Exactly solvable pieces for the SU(5) Heisenberg model on a bond-depleted face-centred cubic lattice, J = (2/3, 1, 1)

SU(5) spins, each with five colours, sit on an infinite face-centred cubic lattice with 2/9 of its bonds removed. Its 3D cell has three sites (A, B1, B2), and B1(−1,0,0) is B1 shifted by (−1,0,0) cells. Each cell's 14 bonds form three symmetry classes:
class 1, J₁ = 2/3: A–B1, A–B1(−1,0,0), A–B1(0,−1,0), A–B1(−1,−1,0), A–B2, A–B2(−1,0,0), A–B2(0,−1,0), A–B2(−1,−1,0) (making sheets)
class 2, J₂ = 1: B1–B2(0,0,1), B1–B2(1,0,1), B1–B2(0,1,1), B1–B2(1,1,1) (making sheets)
class 3, J₃ = 1: A–A(1,0,0), A–A(0,1,0) (making sheets)
H = Σ J Pᵢⱼ counts each bond once, and Pᵢⱼ swaps two sites' colours. Bound the ground-state energy per site, e.

Decimal bounds are rounded outwards (lower ones down, upper ones up). Gaps and percentages come from the printed numbers.

Let pₖ be the mean of ⟨P⟩ over class k. The classes have 8/3, 4/3 and 2/3 bonds per site, so e = (16/9)p₁ + (4/3)p₂ + (2/3)p₃. An operator inequality on a small piece, averaged over its symmetry copies, constrains p₁, p₂ and p₃ in any state. Minimizing e under such constraints gives a lower bound. A piece's sites are numbered as listed. The sum C of all swaps within a set equals Σ (column − row) over the boxes of its Young diagram, which has at most five rows, and subsets' diagrams combine by the Littlewood–Richardson rule. Diagrams are given by row lengths, in the order of the C terms.

Single bonds allow −1 ≤ p₁, p₂, p₃ ≤ 1, so e ≥ −34/9, with the optimum p = (−1, −1, −1).

Stars.
(a) On the eight-arm star {B1, A, A(1,0,0), A(0,1,0), B2(0,0,1), A(1,1,0), B2(1,0,1), B2(0,1,1), B2(1,1,1)}, P₁₂+P₁₃+P₁₄+P₁₅+P₁₆+P₁₇+P₁₈+P₁₉ = C(1…9) − C(2…9) has minimum −4, at [2⁴,1] [2⁴] (C = −12, −8), [3,2,2,1,1] [3,2,2,1] (C = −8, −4), [3,3,1³] [3,3,1,1] (C = −6, −2) and others, and next −3. Its bonds 1–2, 1–3, 1–4, 1–6 (class 1) and 1–5, 1–7, 1–8, 1–9 (class 2) give 4p₁ + 4p₂ ≥ −4, which the last optimum's −8 violates.
(b) On the twelve-arm star {A, B1, B2, A(1,0,0), A(−1,0,0), A(0,1,0), A(0,−1,0), B1(−1,0,0), B1(0,−1,0), B2(−1,0,0), B2(0,−1,0), B1(−1,−1,0), B2(−1,−1,0)}, P₁₂+P₁₃+P₁₄+P₁₅+P₁₆+P₁₇+P₁₈+P₁₉+P₁,₁₀+P₁,₁₁+P₁,₁₂+P₁,₁₃ = C(1…13) − C(2…13) has minimum −4, at [3⁴,1] [3⁴] (C = −10, −6), [4,3,3,2,1] [4,3,3,2] (C = −6, −2), [4,4,2,2,1] [4,4,2,2] (C = −4, 0) and others, and next −3. Its eight class-1 and four class-3 bonds give 8p₁ + 4p₃ ≥ −4, which the last optimum's −12 violates.
By p₃ ≥ −1, (a) and (b), e = (4/9)p₃ + (1/3)(4p₁ + 4p₂) + (1/18)(8p₁ + 4p₃) ≥ −4/9 − 4/3 − 2/9 = −2, now at p = (0, −1, −1).

Simplices gain nothing, as p = (0, −1, −1) still satisfies the one inequality kept for these pieces: 2p₁ + p₃ ≥ −3, from equal weights on the triangle {A, B2, A(1,0,0)}.

Complete multipartite pieces.
(c) On the complete bipartite graph of 2 + 4 sites {A, A(1,1,0), B1, B2, A(1,0,0), A(0,1,0)}, P₁₃+P₁₄+P₁₅+P₁₆+P₂₃+P₂₄+P₂₅+P₂₆ = C(1…6) − C(3…6) − C(1,2) has minimum −6, at [2,1⁴] [2,1,1] [1,1] (C = −9, −2, −1), and next −4, for example at [2,2,1,1] [2,2] [1,1] (C = −5, 0, −1). Its bonds 1–3, 1–4, 2–3, 2–4 (class 1) and 1–5, 1–6, 2–5, 2–6 (class 3) give 4p₁ + 4p₃ ≥ −6, which the last optimum's −4 satisfies.
They gain nothing, as p = (0, −1, −1) still satisfies all 9 inequalities kept for these pieces. The others aren't listed here.

Pieces with weighted inner bonds gain nothing, as p = (0, −1, −1) still satisfies all 52 inequalities kept for these pieces, which aren't listed here.

Trial states give upper bounds.
A group of n sites, antisymmetrized in n colours, has P = −1 inside. Between groups of n and m sites with s colours in common, ⟨P⟩ = s/(nm).
Colour {A, A(−1,0,0), A(0,−1,0), A(−1,−1,0)} with 1,2,3,4, {B1, B1(−1,0,0), B2(0,0,1), B2(0,1,1)} with 1,2,4,5 and {B2, B2(0,−1,0), B1(0,−1,−1), B1(−1,−1,−1)} with 1,2,3,5, and repeat by (2,0,0), (1,0,1) and (0,2,0). Then p₁ = 3/16, p₂ = (8 × (−1) + 8 × 3/16)/16 = −13/32 and p₃ = (4 × (−1) + 4 × 1/4)/8 = −3/8, so e ≤ −11/24 < −0.4583.
Colour {A, A(−1,0,0), A(0,1,0), B1(−1,0,0), B2(−1,0,0)} with 1,2,3,4,5 and {B1, B1(1,0,0), B2(1,0,1), B2(1,1,1)} with 1,2,3,4, and repeat by (2,1,0), (1,−1,0) and (0,1,1). Then p₁ = (6 × (−1) + 18 × 1/5)/24 = −1/10, p₂ = (4 × (−1) + 6 × 1/5 + 2 × 1/4)/12 = −23/120 and p₃ = (2 × (−1) + 4 × 1/5)/6 = −1/5, so e ≤ −17/30 < −0.5666.
Random colours have e = 34/45, and the second state gains 119/90 on that.

Each row keeps the pieces above it, except in the last column. Gaps run from the exact fractions above to the −17/30 of the second state, relative to that gain.
pieces added | inequalities kept for these pieces (the strongest for each left side) | e ≥ | gap | e ≥ from these and single bonds
single bonds | 6 | −3.7778 | 243% | −3.7778
stars | 13 | −2.0000 | 108% | −2.0000
simplices | 1 | −2.0000 | 108% | −3.7778
complete multipartite pieces | 9 | −2.0000 | 108% | −2.8889
pieces with weighted inner bonds | 52 | −2.0000 | 108% | −3.3334
The last column also rests on:
  4p₁ + 4p₂ ≥ −6, from equal weights on the complete bipartite graph of 2 + 4 sites {A, B2(0,0,1), B1, B1(−1,0,0), B1(0,−1,0), B1(−1,−1,0)}
  8p₁ − p₃ ≥ −5, from weights 1 (1–3, 1–4, 1–5, 1–6, 2–3, 2–4, 2–5, 2–6) and −1 (1–2) on the 6-site piece {A, A(1,0,0), B1, B2, B1(0,−1,0), B2(0,−1,0)}
  for complete multipartite pieces, e = (2/9)p₂ + (1/6)(4p₁ + 4p₃) + (5/18)(4p₁ + 4p₂) ≥ −2/9 − 1 − 5/3 = −26/9
  for pieces with weighted inner bonds, e = (4/3)p₂ + (8/9)p₃ + (2/9)(8p₁ − p₃) ≥ −4/3 − 8/9 − 10/9 = −10/3
Of the inequalities kept in all rows together, 69 aren't printed above, as no bound in the table needs them.

So −2.0000 ≤ e ≤ −0.5666. The second state leaves slack 4/5 in p₃ ≥ −1, 17/6 in (a) and 12/5 in (b). Multiplied by 4/9, 1/3 and 1/18, that is 25%, 66% and 9% of the gap of 43/30. With e ≤ −17/30, single bonds and the lettered inequalities force p₁ ≤ 0.807; p₂ ≤ 0.409.

With unweighted pieces alone, the bound depends on the number of colours as follows:
colours | inequalities that decide | e ≥
2 | 4p₂ ≥ −1 (four-arm star); 4p₁ + 4p₂ ≥ −1 (eight-arm star); 2p₁ + p₃ ≥ 0 (triangle) | −1/3
3 | 4p₃ ≥ −2 (four-arm star); 4p₁ + 4p₂ ≥ −2 (eight-arm star); 8p₁ + 4p₃ ≥ −2 (twelve-arm star) | −1
4 | 4p₃ ≥ −3 (four-arm star); 4p₁ + 4p₂ ≥ −3 (eight-arm star); 8p₁ + 4p₃ ≥ −3 (twelve-arm star) | −3/2
5 | p₃ ≥ −1 (bond); 4p₁ + 4p₂ ≥ −4 (eight-arm star); 8p₁ + 4p₃ ≥ −4 (twelve-arm star) | −2
6 | p₂ ≥ −1 (bond); 4p₁ + 4p₂ ≥ −5 (eight-arm star); 8p₁ + 4p₃ ≥ −5 (twelve-arm star) | −41/18
8 | p₂ ≥ −1 (bond); 4p₁ + 4p₂ ≥ −7 (eight-arm star); 8p₁ + 4p₃ ≥ −7 (twelve-arm star) | −17/6